Relaxation rate of a birth–death process with self-repressed production

A count n = 0, 1, 2, … rises by one at rate b(n) = 0.5n + 40/(n + 4) (division + self-repressed production) and falls by one at rate d(n) = 2n (decay). Bound the generator's gap Δ, with no cut-off on n.

Bounds are rounded outwards (lower ones down, upper ones up), and the constant B in Hardy's inequality is rounded up. Percentages come from the printed bounds.

For any observable f, the differences f(n+1) − f(n) decay under a tridiagonal matrix whose row n is −d(n), a(n) = b(n) + d(n+1), −b(n+1). Constants drop out, so its lowest level is Δ. A positive trial vector with successive ratios v(n) gives Chen's Barta-type bound Δ ≥ inf κ(n), κ = a(n) − d(n)/v(n−1) − b(n+1)v(n).
With v = 1, κ = (3n² + 27n + 140)/[2(n + 4)(n + 5)], and runs 3.5, 17/6, 103/42, 31/14, 37/18, 35/18, …. Its infimum is the limit n → ∞, so Δ ≥ 3/2.
With v = 11/10, κ = (29n³ + 580n² + 2571n + 11660)/[220(n + 4)(n + 5)], and runs 2.65, 371/165, 2.09, 793/385, 827/396, 2.15, …. Its least value is at n = 3, so Δ ≥ 793/385.

From π(n+1)/π(n) = b(n)/d(n+1), the equilibrium π runs 0.0166, 0.0830, 0.1763, 0.2252, 0.2031, 0.1422, 0.0823, 0.0411, 0.0184, 0.0075, 0.0028, …, with median 3. Hardy's inequality gives Δ ≥ 1/(4B), where B is the largest product of a tail's probability and the resistance Σ1/(πb) between it and the median. From the unrounded π, the largest on each side are 0.0995 × 2.16 for n ≤ 1 and 0.296 × 1.32 for n ≥ 5. So Δ ≥ 1/(4 × 0.391) ≥ 0.639.

To force κ ≥ x, take p(n) = b(n+1)v(n) from the pivots p(n) = a(n) − x − b(n)d(n)/p(n−1):
n | b | d | a | p at x = 2.17, rounded down | at 2.18, up
0 | 10 | 0 | 12 | 9.83 | 9.82
1 | 8.5 | 2 | 12.5 | 8.6 | 8.589
2 | 23/3 | 4 | 41/3 | 7.93 | 7.917
3 | 101/14 | 6 | 213/14 | 7.585 | 7.567
4 | 7 | 8 | 17 | 7.447 | 7.42
5 | 125/18 | 10 | 341/18 | 7.449 | 7.406
6 | 7 | 12 | 21 | 7.553 | 7.478
7 | 157/22 | 14 | 509/22 | 7.738 | 7.596
8 | 22/3 | 16 | 76/3 | 8 | 7.707
9 | 197/26 | 18 | 717/26 | 8.358 | 7.701
10 | 55/7 | 20 | 209/7 | 8.885 | 7.272
11 | 49/6 | 22 | 193/6 | 9.775 | 5.281
12 | 8.5 | 24 | 34.5 | 11.46 | −6.309
13 | 301/34 | 26 | 1253/34 | – | –
As p(12) ≥ (5/4)b(13), continue with v = 5/4. Then κ(13 + j) − 2.17 ≥ (55j³ + 2481j² + 34290j + 144136)/[200(j + 17)(j + 18)] ≥ 0, so Δ ≥ 2.17. The pivot −6.309 shows that a finite block has a level at or below 2.18, so Δ ≤ 2.18.

The same two tests, with x optimized:
pivots kept | tail v | Δ ≥ | Δ ≤ | width over the best upper bound | seconds
3 | 21/20 | 2.07 | 5.84 | 173% | 0.09
5 | 11/10 | 2.104 | 3.53 | 66% | 0.08
8 | 11/10 | 2.147 | 2.42 | 13% | 0.08
11 | 21/20 | 2.17242 | 2.202 | 1.4% | 0.08
14 | 21/20 | 2.17297 | 2.1750 | 0.093% | 0.09
16 | 21/20 | 2.17302 | 2.17330 | 0.013% | 0.07
19 | 21/20 | 2.17303 | 2.17305 | <0.001% | 0.06

So 2.17303 ≤ Δ ≤ 2.17305, a width of under 0.001% of the upper bound. Hardy reaches 29% of that bound, and v = 11/10 reaches 95%. The test function n has ⟨b⟩/Var n ≈ 7.35/3.35, about 1.01 times that bound (uncertified).